The hyperfine ground state of an organic triplet with 11 nuclei

A spin 1, S₁, has H = Σ A S₁·I (model values, MHz) with 1 × ¹H (I = 1/2, A = 50), 1 × ¹H (I = 1/2, A = 40), 2 × ¹H (I = 1/2, A = 20), 2 × ¹⁴N (I = 1, A = 2), 2 × ¹H (I = 1/2, A = −3), 1 × ¹H (I = 1/2, A = −5) and 2 × ¹H (I = 1/2, A = −6). Bound the lowest energy E₀.

Bounds are rounded outwards (lower ones down, upper ones up), term by term in the sums for δ. Errors come from the printed bounds.

E₀ is at least the sum of the minima of H's parts, and for spins a ≤ b a dot product lies between −a(b+1) and ab. Nucleus by nucleus, E₀ ≥ −50×(1/2)×(1 + 1) − 40×(1/2)×(1 + 1) − 2×20×(1/2)×(1 + 1) − 2×2×1×(1 + 1) − 2×3×1×(1/2) − 5×1×(1/2) − 2×6×1×(1/2) = −149.5.

Call the groups' total spins S₂ to S₈. A star of bonds has no sign problem, so by Perron–Frobenius the ground state has each at its largest size, K = 1/2 for S₂, 1/2 for S₃, 2×1/2 = 1 for S₄, 2×1 = 2 for S₅, 2×1/2 = 1 for S₆, 1/2 for S₇ and 2×1/2 = 1 for S₈. Lieb–Mattis gives its total spin, S = |1/2 + 1/2 + 1 + 2 − 1 − 1/2 − 1 − 1| = 1/2. The collinear state gives E₀ ≤ −1×(50×1/2 + 40×1/2 + 20×1 + 2×2 + 3×1 + 5×1/2 + 6×1) = −80.5, and group by group E₀ ≥ −50×(1/2)×(1 + 1) − 40×(1/2)×(1 + 1) − 20×1×(1 + 1) − 2×1×(2 + 1) − 3×1×1 − 5×1×(1/2) − 6×1×1 = −147.5.

Slice the couplings into nested layers, each with one coupling to a sum of spins S(…):
  10 S₁·S₂ ≥ −10×(1/2)×(1 + 1) = −10
  20 S₁·S(2,3) ≥ −20×1×(1 + 1) = −40
  18 S₁·S(2,3,4) ≥ −18×1×(2 + 1) = −54
  2 S₁·S(2,3,4,5) ≥ −2×1×(4 + 1) = −10
  −3 S₁·S₆ ≥ −3×1×1 = −3
  −5 S₁·S₇ ≥ −5×1×(1/2) = −2.5
  −6 S₁·S₈ ≥ −6×1×1 = −6
So E₀ ≥ −125.5.

The negative couplings give at least −11.5, and the positive ones can be treated better. Split S₁ into 2 spins 1/2, and minimize each alone. For spin 1/2 and A > 0 the ground state has every group up and the central spin down, mixed with single flip-flops. Its energy is −ΣAK/2 − δ, where the secular equation reads δ = Σ A²K/(2ΣAK + 2δ − A). Here 2ΣAK = 138 and A²K = 50²×1/2 = 1250, 40²×1/2 = 800, 20²×1 = 400, 2²×2 = 8. The right side falls with δ, so upper and lower bounds alternate, starting from half the largest A:
  δ ≤ 25 gives δ ≥ 1250/138 + 800/148 + 400/168 + 8/186 ≥ 9.05 + 5.4 + 2.38 + 0.04 = 16.87
  δ ≥ 16.87 gives δ ≤ 1250/121.74 + 800/131.74 + 400/151.74 + 8/169.74 ≤ 10.27 + 6.08 + 2.64 + 0.05 = 19.04
  δ ≤ 19.04 gives δ ≥ 1250/126.08 + 800/136.08 + 400/156.08 + 8/174.08 ≥ 9.914 + 5.878 + 2.562 + 0.045 = 18.399
  δ ≥ 18.399 gives δ ≤ 1250/124.798 + 800/134.798 + 400/154.798 + 8/172.798 ≤ 10.017 + 5.935 + 2.585 + 0.047 = 18.584
So E₀ ≥ −11.5 − 2×(138/4 + 18.584) = −117.668.

From above, couple spins of sizes a and b to c (a ⊗ b → c), step by step. In a coupled state Sᵢ acts as gᵢS(X) (projection theorem), with g = 1 at first. Joining X to Y adds the energy G times the product S(X)·S(Y), where G = Σ A gᵢgⱼ over the bonds between them:
  Align S(2,3,4) to 2: g = 1/4 for spin 1/2 and 1/2 for spin 1.
  Align S(6,7,8) to 5/2: g = 1/5 for spin 1/2 and 2/5 for spin 1.
  S₁ with S(2,3,4), 1 ⊗ 2 → 1: product (2 − 2 − 6)/2 = −3, G = 50×(1/4) + 40×(1/4) + 20×(1/2) = 32.5, energy −97.5; g scales by (2 − 3)/2 = −1/2 and 3/2.
  S(1,2,3,4) with S(6,7,8), 1 ⊗ 5/2 → 3/2: product (3.75 − 2 − 8.75)/2 = −3.5, G = −3×(−1/2)×(2/5) − 5×(−1/2)×(1/5) − 6×(−1/2)×(2/5) = 2.3, energy −8.05; g scales by (2 − 3.5)/3.75 = −2/5 and 7/5.
  S(1,2,3,4,6,7,8) with S₅, 3/2 ⊗ 2 → 1/2: product (0.75 − 3.75 − 6)/2 = −4.5, G = 2×(1/5) = 0.4, energy −1.8.
So E₀ ≤ −97.5 − 8.05 − 1.8 = −107.35, with S = 1/2.

Diagonalizing 523 states certifies −112.30 ≤ E₀ ≤ −112.29 MHz. Measured from the upper end, and relative to the 31.79 that it gains below the collinear state, the errors are 117% for nuclei, 111% for groups, 42% for layers, 17% for δ and 16% for the coupled state. At total Sᶻ = 1/2, ⟨Sᶻ⟩ ≈ −0.197 for S₁, 0.103 for S₂, 0.114 for S₃, 0.287 for S₄, 0.978 for S₅, −0.323 for S₆, −0.156 for S₇ and −0.305 for S₈, which add up to it apart from rounding.